Bound states of a network with twelve attractive vertices and three leads

The wires are DF, FI, HK, KM of length 1; AB, CE, EH, IJ, KL of length 2; AD, BC, DG, EL, FG of length 3. Half-infinite leads start at C (two of them) and J. A continuous ψ has the energy ∫ψ′² + Σαψ(vertex)², with α = −3/2 at E, H, K and L; α = −1 at A, B, C, F, G, I, J and M; α = 0 at D. Count the levels λ = −κ² below the continuum, and bound them.

Bounds on λ and κ are rounded outwards (lower ones down, upper ones up), and for the supersolution κ coth κℓ is rounded down and κ/sinh κℓ up. Percentages and factors come from the printed bounds, and are rounded up.

For given vertex values, named after the vertices, the least energy is approached with ψ linear on the wires and nearly constant on the leads:

−A²/6 − B²/6 − C²/6 + 5D²/3 − E²/6 + 4F²/3 − G²/3 + I²/2 − J²/2 + K² − 2L²/3 − AB − 2AD/3 − 2BC/3 − CE − 2DF − 2DG/3 − EH − 2EL/3 − 2FG/3 − 2FI − 2HK − IJ − KL − 2KM
= −(1/2)(J + I)² + (I − F)² − (1/6)(A + 3B + 2D)² + (4/3)(B − C/4 + 3D/4)² − (1/4)(C − D + 2E)² + (1/3)(F − 3D − G)² − (2/3)(G + 2D)² + (3/2)(D − E/3)² + (2/3)(E − 3H/4 − L/2)² − (3/8)(H + 8K/3 + 2L/3)² − (2/3)(L − K/4)² + (89/24)(K − 24M/89)² − (24/89)M².

With seven negative squares, there are exactly seven negative levels.

Cutting every wire at its midpoint lowers all levels, and forcing ψ = 0 at a vertex's neighbours raises the lowest. Either way, each attractive vertex is left at the centre of a star, whose κ solves one equation.

vertex | cut star | pinned star
A, B | κ[tanh(κ) + tanh(3κ/2)] = 1, κ ≤ 0.714 | κ[coth(2κ) + coth(3κ)] = 1, κ ≥ 0.323
C | κ[2 + tanh(κ) + tanh(3κ/2)] = 1, κ ≤ 0.354 | κ[2 + coth(2κ) + coth(3κ)] = 1, κ ≥ 0.0782
E | κ[2 tanh(κ) + tanh(3κ/2)] = 3/2, κ ≤ 0.733 | κ[2 coth(2κ) + coth(3κ)] = 3/2, κ ≥ 0.271
F | κ[2 tanh(κ/2) + tanh(3κ/2)] = 1, κ ≤ 0.693 | unbound: Σ1/ℓ = 7/3 ≥ 1
G | κ[2 tanh(3κ/2)] = 1, κ ≤ 0.661 | κ[2 coth(3κ)] = 1, κ ≥ 0.429
H | κ[tanh(κ/2) + tanh(κ)] = 3/2, κ ≤ 1.133 | unbound: Σ1/ℓ = 3/2 ≥ 3/2
I | κ[tanh(κ/2) + tanh(κ)] = 1, κ ≤ 0.888 | unbound: Σ1/ℓ = 3/2 ≥ 1
J | κ[1 + tanh(κ)] = 1, κ ≤ 0.64 | κ[1 + coth(2κ)] = 1, κ ≥ 0.398
K | κ[2 tanh(κ/2) + tanh(κ)] = 3/2, κ ≤ 0.935 | unbound: Σ1/ℓ = 5/2 ≥ 3/2
L | κ[tanh(κ) + tanh(3κ/2)] = 3/2, κ ≤ 0.93 | κ[coth(2κ) + coth(3κ)] = 3/2, κ ≥ 0.692
M | κ[tanh(κ/2)] = 1, κ ≤ 1.544 | unbound: Σ1/ℓ = 1 ≥ 1

So −2.39 ≤ λ₁ ≤ −0.478.

For given vertex values, the least energy plus κ²∫ψ² is a quadratic form. Its matrix Q has the diagonal α + κ×(leads) + Σκ coth κℓ and the off-diagonals −κ/sinh κℓ. At κ = 1.13, (κ coth κℓ, κ/sinh κℓ) is (1.393, 0.816) for ℓ = 1; (1.154, 0.239) for ℓ = 2; (1.132, 0.077) for ℓ = 3. Rounded down and applied to (1, 1, 1, 1, 6, 1, 1, 42, 1, 1, 52, 17, 108), Q gives

A: 1.286×1 − 0.239×1 − 0.077×1 = 0.97
B: 1.286×1 − 0.239×1 − 0.077×1 = 0.97
C: 3.546×1 − 0.077×1 − 0.239×6 = 2.035
D: 3.657×1 − 0.077×(1 + 1) − 0.816×1 = 2.687
E: 1.940×6 − 0.239×(1 + 42) − 0.077×17 = 0.054
F: 2.918×1 − 0.816×(1 + 1) − 0.077×1 = 1.209
G: 1.264×1 − 0.077×(1 + 1) = 1.11
H: 1.047×42 − 0.239×6 − 0.816×52 = 0.108
I: 1.547×1 − 0.816×1 − 0.239×1 = 0.492
J: 1.284×1 − 0.239×1 = 1.045
K: 2.440×52 − 0.816×(42 + 108) − 0.239×17 = 0.417
L: 0.786×17 − 0.077×6 − 0.239×52 = 0.472
M: 0.393×108 − 0.816×52 = 0.012

Such a positive vector with no negative row (a supersolution) makes Q positive semidefinite, so λ₁ ≥ −1.2769. In general Q has one negative pivot for each level below −κ². Take the pivots from A to M.

At κ = 1.128 they are 1.28, 1.24, 3.53, 3.65, 1.92, 2.73, 1.26, 1.02, 1.30, 1.24, 1.78, 0.746, 0.0015, and at 1.127 the negative one is M's −0.00034, so −1.2724 ≤ λ₁ ≤ −1.2701.
At κ = 0.698 they are 0.509, 0.242, 1.78, 2.47, 0.721, 1.69, 0.393, 0.259, 0.398, 0.146, −1.69, 0.214, 0.0060, and at 0.697 the negative ones are K's −1.7 and M's −0.00035, so −0.4873 ≤ λ₂ ≤ −0.4858.
At κ = 0.673 they are 0.468, 0.166, 1.61, 2.33, 0.651, 1.62, 0.340, 0.200, 0.322, 0.0059, −2.93, 0.132, −0.181, and at 0.672 the negative ones are J's −0.0013, K's −1.8 and M's −0.17, so −0.4530 ≤ λ₃ ≤ −0.4515.
At κ = 0.632 they are 0.403, 0.029, 0.362, −3.22, 0.793, 2.00, 0.310, 0.153, 0.338, −0.072, 2.14, 0.00087, −9.76, and at 0.631 the negative ones are D's −11, J's −0.10, K's −0.77 and M's −1.2, so −0.3995 ≤ λ₄ ≤ −0.3981.
At κ = 0.537 they are 0.261, −0.402, 1.46, 2.35, 0.320, 1.38, 0.071, −0.270, −0.536, 0.538, 4.78, −0.161, 8.4×10⁻⁵, and at 0.536 the negative ones are B's −0.41, H's −0.28, I's −0.56, L's −0.16 and M's −0.0054, so −0.2884 ≤ λ₅ ≤ −0.2872.
At κ = 0.481 they are 0.183, −0.827, 1.22, 2.20, 0.175, 1.26, −0.046, −0.818, 1.53, 0.0052, 1.99, −0.255, −0.354, and at 0.48 the negative ones are B's −0.84, G's −0.048, H's −0.84, J's −0.0015, L's −0.26 and M's −0.12, so −0.23137 ≤ λ₆ ≤ −0.23040.
At κ = 0.117 they are −0.144, 1.56, 0.022, −0.921, 19.9, 0.734, −0.756, 0.0033, −0.967, −0.120, 485, −0.641, 0.0026, and at 0.116 the negative ones are A's −0.14, D's −1.3, G's −0.76, I's −8.1, J's −0.34, L's −0.64 and M's −0.00046, so −0.01369 ≤ λ₇ ≤ −0.01345.

Against those upper bounds, κ² of the deepest cut stars overstates the binding energies by at most 88%, a factor of 2.7, 94%, a factor of 2.2, a factor of 2.8, a factor of 2.4 and a factor of 38, and the supersolution, with κ set just above the numerical ground state's, overstates the first by at most 0.54%.

With R the inverse of the zero-energy form's matrix, changing one α by −1/Rᵥᵥ makes that form singular, and a level passes through zero.

vertex | α | Rᵥᵥ | the count becomes
A | −1 | −4/3 | 6 for α ≥ −1/4
B | −1 | 2/3 | 8 for α < −5/2
C | −1 | −10/3 | 6 for α ≥ −7/10 ≈ −0.700
D | 0 | 2/3 | 8 for α < −3/2
E | −3/2 | 0 | 7 for every α
F | −1 | 13/6 | 8 for α < −19/13 ≈ −1.46
G | −1 | 7/6 | 8 for α < −13/7 ≈ −1.86
H | −3/2 | −10/3 | 6 for α ≥ −6/5
I | −1 | 19/6 | 8 for α < −25/19 ≈ −1.32
J | −1 | 7/6 | 8 for α < −13/7 ≈ −1.86
K | −3/2 | 0 | 7 for every α
L | −3/2 | −3/2 | 6 for α ≥ −5/6 ≈ −0.833
M | −1 | −89/24 | 6 for α ≥ −65/89 ≈ −0.730